The first electron miniband of a CdTe/CdMgTe superlattice with five layers in 9 nm

At zero in-plane momentum, an electron's envelope u(z) has H = −(d/dz) p (d/dz) + V, with p = (38.1/m) meV nm² for a relative mass m. These model layers repeat without end:

layer | material | d (nm) | V (meV) | m
1 | Cd0.7Mg0.3Te | 2 | 360 | 0.12
2 | CdTe | 3 | 0 | 0.1
3 | Cd0.7Mg0.3Te | 0.5 | 360 | 0.12
4 | CdTe | 2 | 0 | 0.1
5 | Cd0.9Mg0.1Te | 1.5 | 120 | 0.11

Enclose miniband 1 for all Bloch vectors, in meV.

All bounds are rounded outwards (lower ones down, upper ones up). Widths, gaps and percentages come from the printed bounds.

A free (Neumann) cut lets u jump, so it can only lower the levels. A hard (Dirichlet) one forces u = 0, and can only raise them. Neither leaves any dependence on the Bloch vector. Cutting all five interfaces leaves boxes with levels V + p(jπ/d)², from j = 0 if free and j = 1 if hard. Here p ≈ 317.5, 381.0, 317.5, 381.0, 346.4 and pπ²/d² ≈ 783.4, 417.8, 12534, 940.1, 1519. Rounded outwards, the free levels start 0, 0 and the hard ones 418, 941.

Cutting through the middles of layers 1 and 3 leaves two wells.

between layers | lowest free levels ≥ | lowest hard levels ≤
1 and 3 | 73.9, 390.9 | 215.4, 858.1
3 and 1 | 90.5 | 222.5

Sorted, these put miniband 1 in [73.9, 215.4] and miniband 2 above 90.5, which doesn't separate them.

Each level is certified by a count. A layer's solution with end values u and w gives ⟨H − E⟩ = a(u² + w²) − 2buw, where q = √(|E − V|/p), a = pq cot qd and b = pq/sin qd (hyperbolic if E < V). Adding these forms gives an exact Schur complement, a cyclic matrix in which neighbouring interfaces couple by −b (the last by +b if u is antiperiodic). So the levels below E number Σ ⌊qd/π⌋, over layers with E > V, plus that matrix's negative pivots (Wittrick–Williams).

By Floquet theory the bottom of miniband 1 is the first periodic level. At E = 82.2, with p and q unrounded in the later columns:

layer | E − V | q | qd | a | b
1 | −277.8 | 0.9354 | 1.871 | 311.42 | 93.70
2 | 82.2 | 0.4645 | 1.393 | 31.72 | 179.79
3 | −277.8 | 0.9354 | 0.468 | 680.64 | 612.43
4 | 82.2 | 0.4645 | 0.929 | 132.26 | 220.93
5 | −37.8 | 0.3304 | 0.496 | 249.51 | 221.72

From the interface before layer 1, the diagonal is 560.93, 343.14, 712.36, 812.90, 381.77 and the corner entry −221.72. These rounded entries have pivots 561, 327, 614, 202, 0.77, of the same signs as the exact ones, so the count is 0 + 0 = 0 and the bottom is above 82.2.

The top of miniband 1 is the first antiperiodic level. At E = 94.1:

layer | E − V | q | qd | a | b
1 | −265.9 | 0.9151 | 1.830 | 305.90 | 95.65
2 | 94.1 | 0.4970 | 1.491 | 15.16 | 189.95
3 | −265.9 | 0.9151 | 0.458 | 678.71 | 613.37
4 | 94.1 | 0.4970 | 0.994 | 123.20 | 225.90
5 | −25.9 | 0.2735 | 0.410 | 243.72 | 224.56

From the interface before layer 1, the diagonal is 549.62, 321.06, 693.87, 801.91, 366.92 and the corner entry 224.56. These rounded entries have pivots 550, 304, 575, 148, −0.89, of the same signs as the exact ones, so the count is 0 + 1 = 1 and the top is below 94.1.

Bisecting on the same count gives the levels for each choice of cut:

cut at | bottom ≥ | top ≤ | excess over the last row's width | time
every interface | 0 | 418 | 3460% | –
every barrier | 73.9 | 215.4 | 1105% | 0.2 s
middle of layer 1 only | 81.1 | 95.2 | 20% | 85 ms on average
middle of layer 2 only | 70.8 | 138.9 | 480% | –
middle of layer 3 only | 80.2 | 174.6 | 704% | –
middle of layer 4 only | 76.7 | 133.7 | 386% | –
middle of layer 5 only | 67.2 | 104.7 | 219% | –
no cut | 82.28 | 94.02 | – | 64 ms

The free cut in layer 3 loses about 2.1 at the bottom. Adding γu² just after it and subtracting γu² just before it changes nothing in the uncut crystal, but makes the bound 81.68 at γ = −8.3, 82.27 at γ = −17 and 79.93 at γ = −33 meV nm. These γ are chosen from the uncut crystal's edge state, as about half, once and twice its p(du/dz)/u ≈ −16.7 there.

With no cut, the bottom is also at most 82.29 and the top at least 94.01, so the width lies in [11.72, 11.74]. Miniband 2 starts in [177.53, 177.54], so the gap above lies in [83.51, 83.53].